Weighted clusters for the spin-1/2 Heisenberg model in a field on the Kekulé honeycomb lattice, J = (1, 0.5), h = 0.8

Spins 1/2 sit on the infinite Kekulé honeycomb lattice. Its 2D cell has six sites (A1 to A6), and A6(0,−1) is A6 shifted by (0,−1) cells. Each cell's nine bonds form two symmetry classes:
class 1, J₁ = 1: A1–A2, A1–A4, A2–A3, A3–A6, A4–A5, A5–A6 (making hexagons)
class 2, J₂ = 0.5: A1–A6(0,−1), A2–A5(1,−1), A3–A4(1,0) (making dimers)
H = Σ J Sᵢ·Sⱼ − h Σ Sᶻᵢ counts each bond once, with h = 0.8 and ħ = 1. Bound the ground-state energy per site, e.

Bounds are rounded outwards (lower ones down, upper ones up), and a tiny safety margin can shift even round values. Gaps and percentages come from the printed numbers.

Let c₁, c₂ be the means of ⟨S·S⟩ over each class and m that of ⟨Sᶻ⟩ over the sites. Then e = c₁ + 0.25 c₂ − 0.8 m. Let each bond take the field 0.32 |J| from each end. One bond splits by its total Sᶻ, with levels −0.75, 0.25, −0.07, 0.57 in class 1; −0.375, 0.125, −0.035, 0.285 in class 2. Term by term, e ≥ −0.75 − (1/2) × 0.375 = −0.9375.

Any state bounds e from above. These repeat a unit along the given cell vectors, perhaps with commuting or disjoint gates on top, so that interval arithmetic can evaluate them on the infinite lattice.
optimized unit | repeated by | e ≤
six unentangled spins | (1,0) (0,1) | −0.3764
six spins with 9 commuting gates exp(−iθSᶻSᶻ), one a bond, in local axes | (1,0) (0,1) | −0.4860
two 12-site clusters | (2,−2) (1,1) | −0.4991
one 12-site cluster joined by three 4-site gates | (1,0) (1,−2) | −0.5068

For Anderson's cluster bound, spread one cell's total couplings, 6 for c₁, 1.5 for c₂ and −4.8 for m, over the matching terms in a cluster, to make an operator W. Averaged over its symmetry copies, ⟨W⟩ = 6e in the ground state, so e ≥ λ/6 for its lowest eigenvalue λ. The weights can be tuned, and other terms added with weights that cancel over equivalent places, since neither changes that average. These are six of 44 clusters tried with tuned weights, each the best trade-off of bound and simplicity in its size range, except V, picked as a weaker contrast:
I, A1 with its three neighbours: A1, A6(0,−1), A2, A4
II, A1 with two of its three neighbours and four further sites: A1, A2, A4, A3(−1,0), A5(1,−1), A3, A5
III, A1 with its three neighbours and five further sites: A1, A6(0,−1), A2, A4, A3, A5, A6, A3(−1,0), A5(1,−1)
IV, a class-1 hexagon with its six neighbours: A1, A2, A3, A6, A5, A4, A1(0,1), A3(−1,0), A4(1,0), A6(0,−1), A2(−1,1), A5(1,−1)
V, a hexagon with its six neighbours: A1, A4, A3(−1,0), A2(−1,0), A5(0,−1), A6(0,−1), A2, A5, A1(−1,0), A3(0,−1), A4(0,−1), A6(−1,0)
VI, A1 with its three neighbours and ten further sites: A1, A6(0,−1), A2, A4, A3, A5, A6, A3(−1,0), A5(1,−1), A3(0,−1), A5(0,−1), A1(0,1), A4(1,0), A2(−1,1)

The table has certified lower bounds on e, with the number of free weights in brackets. The gap is from a row's best bound to the best trial state's energy, relative to that energy's magnitude, 0.5068.
cluster | sites | bonds by class | equal weights | tuned weights | added pair terms | added three-site terms | gap | seconds
I | 4 | 2+1 | −0.7411 | −0.5838 (2) | none free | none free | 15% | 0.2
II | 7 | 4+2 | −0.6955 | −0.5557 (4) | −0.5444 (12) | −0.5401 (34) | 6.6% | 0.7
III | 9 | 6+3 | −0.6203 | −0.5380 (8) | −0.5345 (32) | −0.5325 (139) | 5.1% | 6
IV | 12 | 6+6 | −0.6747 | −0.5287 (1) | none free | none free | 4.3% | 2
V | 12 | 9+3 | −0.5705 | −0.5424 (2) | −0.5363 (8) | −0.5340 (26) | 5.4% | 3
VI | 14 | 8+6 | −0.6583 | −0.5264 (14) | −0.5198 (82) | not run | 2.6% | 65
On VI, tuned weights close 87% of the gap from −0.6583 and added pair terms 4.4%. The 9 sites of III beat the 12 of V by 0.0015.

Number the sites of IV from 1 to 12. Each row's terms share its weight evenly.
for | terms | equal weight | mean in a ground state of that W | tuned weight
c₁ | 1–2, 1–6, 2–3, 3–4, 4–5, 5–6 | 6 | −0.460 | 6
c₂ | 1–10, 2–12, 3–9, 4–7, 5–11, 6–8 | 1.5 | −0.058 | 1.5
m | 1, 2, 3, 4, 5, 6 | −2.4 | 0.008 | −4.5
m | 7, 8, 9, 10, 11, 12 | −2.4 | 0.492 | −0.3
Equal weights let m be 0.008 on site 1 but 0.492 on the equivalent site 7. Tuning gives these two terms the weights −0.75 and −0.050, and both means become 0.089 in a mixture of the tuned W's lowest states. For total Sᶻ = −1, 0, 1, 2, 3, W's lowest levels are −3.0877, −3.1501, −3.1724, −3.1637, −3.1184, and no other sector goes below the least of them. With these rounded weights, interval Cholesky factorization proves W ≥ −3.1725, so e ≥ −0.5288. The table's −0.5287 comes from a separate certificate, with the weights tuned to seven decimals.

The best lower bound is the table's entry for VI with added pair terms, whose certificate isn't printed. So −0.5198 ≤ e ≤ −0.5068, which is 0.1304 to 0.1434 below the unentangled state's −0.3764. Diagonalizing 12 sites with periods (1,0) (1,−2) gives an uncertified −0.5240, which the lower bound rules out for the infinite lattice.
uncertified mean | optimum of cluster VI | best trial state | difference × coefficient in e
c₁ | −0.3860 | −0.3813 | 0.0047
c₂ | −0.2321 | −0.1852 | 0.0117
m | 0.0946 | 0.0990 | −0.0035
The last column adds up to 0.0129, which differs from cluster VI's gap of 0.0130 owing to rounding.

Retuning cluster IV, without added terms, at other values of h gives these bounds, beside its uncertified means:
h | e ≥ | c₁ | c₂ | m
0.2 | −0.5005 | −0.44 | −0.25 | 0.01
0.4 | −0.5043 | −0.43 | −0.26 | 0.03
0.6 | −0.5132 | −0.41 | −0.27 | 0.06
1 | −0.5504 | −0.36 | −0.24 | 0.13
1.2 | −0.5794 | −0.33 | −0.22 | 0.16
1.6 | −0.6523 | −0.27 | −0.18 | 0.21
Used as a trial state at another h, the original ground state has energy e + (−m)(h − 0.8), which can't be below that row's bound. Since e ≤ −0.5068, h = 1.2 gives m ≤ (−0.5794 + 0.5068)/(−0.4) ≤ 0.182 and h = 0.2 gives m ≥ (−0.5005 + 0.5068)/0.6 ≥ 0.010.